The Hartree–Fock weight in H₂NBeH, from energy moments

H₂NBeH is planar (yz), with N–Be–H′ in that order along the twofold axis z. It has N–H = 1.02 Å, N–Be = 1.50 Å, Be–H′ = 1.33 Å and ∠HNBe = 126°. Ĥ is the Coulomb Hamiltonian of 8 electrons (6 more are frozen) in 9 orbitals: 1b₂² 4a₁² 5a₁² 1b₁² of Hartree–Fock (RHF) in cc-pVDZ, and the lowest 5 of the 6 virtual combinations closest to the ANO-RCC-MB space. Its rounded integrals define a finite-basis problem, not the continuum one. Energies are in mEh, with totals counted from E(RHF) = −70.861 Eh. The Fock levels are 1b₂ −621 (60% on N), 4a₁ −571 (70% on N), 5a₁ −450 (53% on H′), 1b₁ −392 (87% on N), 2b₂ 158 (96% on Be), 2b₁ 216 (87% on Be), 6a₁ 326 (59% on Be), 7a₁ 580 (41% on H) and 3b₂ 657 (58% on H). Percentages are uncertified weights of orbitals on sets of like atoms and, below, of vectors in excitations i → a of the RHF determinant (only the largest are listed).

ψ is the lowest of 1408 ¹A₁ states (in C₂v), with energy E₀. Bound w = |⟨Φ|ψ⟩|², for the RHF determinant Φ, from its Lanczos coefficients a_k (diagonal) and b_k, which encode its energy moments, and a sharp floor under the second level. Bounds are rounded outwards. Widths are taken from the printed bounds; other table entries, intermediate steps and diagnostics use unrounded values.

As exceptions, (V/D)², the share of the variance and the share of the slack come from the printed numbers.

The second ¹A₁ level (86% 1b₁ → 2b₁), rounded down, is β = 292. A verified Cholesky factorization of Ĥ − β plus a rank-one term proves that only ψ lies below it (this step needs the whole matrix, and is not timed below). So w is Φ's whole weight below 292. These are the heaviest excitations in ψ, each with the norm V and mean energy D of its part of ĤΦ, and the first-order weight (V/D)² (all uncertified):
excitation | coupling V | energy D | (V/D)² | weight in ψ
1b₁² → 2b₁² | 62 | 936 | 0.0044 | 0.0047
1b₂² → 3b₂² | 131 | 1738 | 0.0057 | 0.0046
1b₂ 4a₁ → 7a₁ 3b₂ | 99 | 1768 | 0.0031 | 0.0029
5a₁² → 6a₁² | 52 | 1217 | 0.0018 | 0.0023
1b₁ → 2b₁ | 0 | – | 0 | 0.0022

Their V² make up 51% of the variance, b₁² = 255.76². With a₁ = 0, Cantelli's inequality gives w ≥ 292²/(292² + 255.76²) ≈ 0.565. Next, a₂ = 1650.37, so the Ritz values are 825.185 ∓ √(825.185² + 255.76²) = −38.73 and 1689.10. As E₀ is below the first, averaging (Ĥ − 1689.10)² in Φ gives w ≤ (255.76² + 1689.10²)/1727.83² ≈ 0.978 (Gauss). For the other side, the pivots of the Lanczos matrix minus β start from d₁ = −292, with d₂ = 1650.37 − 292 + 255.76²/292 = 1582.4. Closing the chain with a* = β + b₂²/d₂ = 292 + 541.50²/1582.4 = 477.3 makes β an eigenvalue, with the levels −56.5, 292 and 1892.2 (Gauss–Radau) and the lowest eigenvector (1, −0.2209, 0.2241). No spectrum with these moments has less weight below β (Chebyshev–Markov–Stieltjes), so w ≥ 1/(1 + 0.2209² + 0.2241²) ≈ 0.909.

Repeating this for 10 steps (12 ms to find a_k and b_k), the lowest levels also enclose E₀ (Lehmann, Ritz). The last column uses the uncertified w = 0.96550:
k | a_k | b_k | d_k | a* | E₀ ≥ | E₀ ≤ | w ≥ | w ≤ | width/(1 − w)
1 | 0 | 256 | −292 | 68 | −224.1 | 0 | 0.565 | 1 | 13
2 | 1650 | 542 | 1582 | 477 | −56.6 | −38.7 | 0.909 | 0.978 | 2.0
3 | 2266 | 1294 | 1789 | 1228 | −46.7 | −41.7 | 0.949 | 0.973 | 0.70
4 | 2950 | 1452 | 1722 | 1517 | −44.6 | −42.8 | 0.9598 | 0.9697 | 0.29
5 | 3711 | 1846 | 2194 | 1845 | −43.91 | −43.24 | 0.9636 | 0.9683 | 0.14
6 | 3442 | 1965 | 1597 | 2709 | −43.76 | −43.43 | 0.9646 | 0.9673 | 0.078
7 | 4393 | 1859 | 1683 | 2345 | −43.70 | −43.56 | 0.9651 | 0.9664 | 0.038
8 | 3995 | 1746 | 1651 | 2139 | −43.674 | −43.617 | 0.96535 | 0.96595 | 0.017
9 | 3465 | 1583 | 1325 | 2184 | −43.665 | −43.642 | 0.96544 | 0.96571 | 0.0078
10 | 3481 | 1555 | 1298 | 2155 | −43.6616 | −43.6531 | 0.96547 | 0.96559 | 0.0035

At k = 3, 69% of the slack is in the lower bound, whose spectrum puts 0.029 at 292. The true second level has 0.0046, and the heaviest excited levels have 0.0046 at 292 (86% 1b₁ → 2b₁), 0.0014 at 1085 (13% 5a₁² → 6a₁²) and 0.0011 at 1603 (22% 1b₂ 4a₁ → 7a₁ 3b₂), uncertified. Lowering β to 124 or 23 would leave w ≥ 0.898 or 0.656. Knowing E₀ = −43.66 would give Eckart's w ≥ 292/335.66 ≈ 0.869, and Gordon's w ≤ 1/(1 + (43.66/255.76)²) ≈ 0.972, and then [0.957, 0.969] at k = 2, [0.9634, 0.9667] at k = 3 and [0.9649, 0.9662] at k = 4.

Varying N–Be, with new orbitals each time:
N–Be | b₁ | a₂ | b₂ | β | w ≥ (Cantelli) | w at k = 2 | w later | heaviest excitation
1.30 Å | 268 | 1689 | 557 | 357 | 0.640 | [0.922, 0.977] | [0.9647, 0.9678] at k = 5 | 0.51% 1b₁² → 2b₁²
1.50 Å | 256 | 1650 | 542 | 292 | 0.565 | [0.909, 0.978] | [0.9636, 0.9683] at k = 5 | 0.47% 1b₁² → 2b₁²
1.80 Å | 243 | 1587 | 531 | 212 | 0.432 | [0.875, 0.979] | [0.9605, 0.9637] at k = 7 | 0.49% 1b₂² → 3b₂²
2.00 Å | 237 | 1529 | 538 | 166 | 0.328 | [0.827, 0.978] | [0.9535, 0.9571] at k = 8 | 0.68% 5a₁ 1b₁ → 2b₁ 6a₁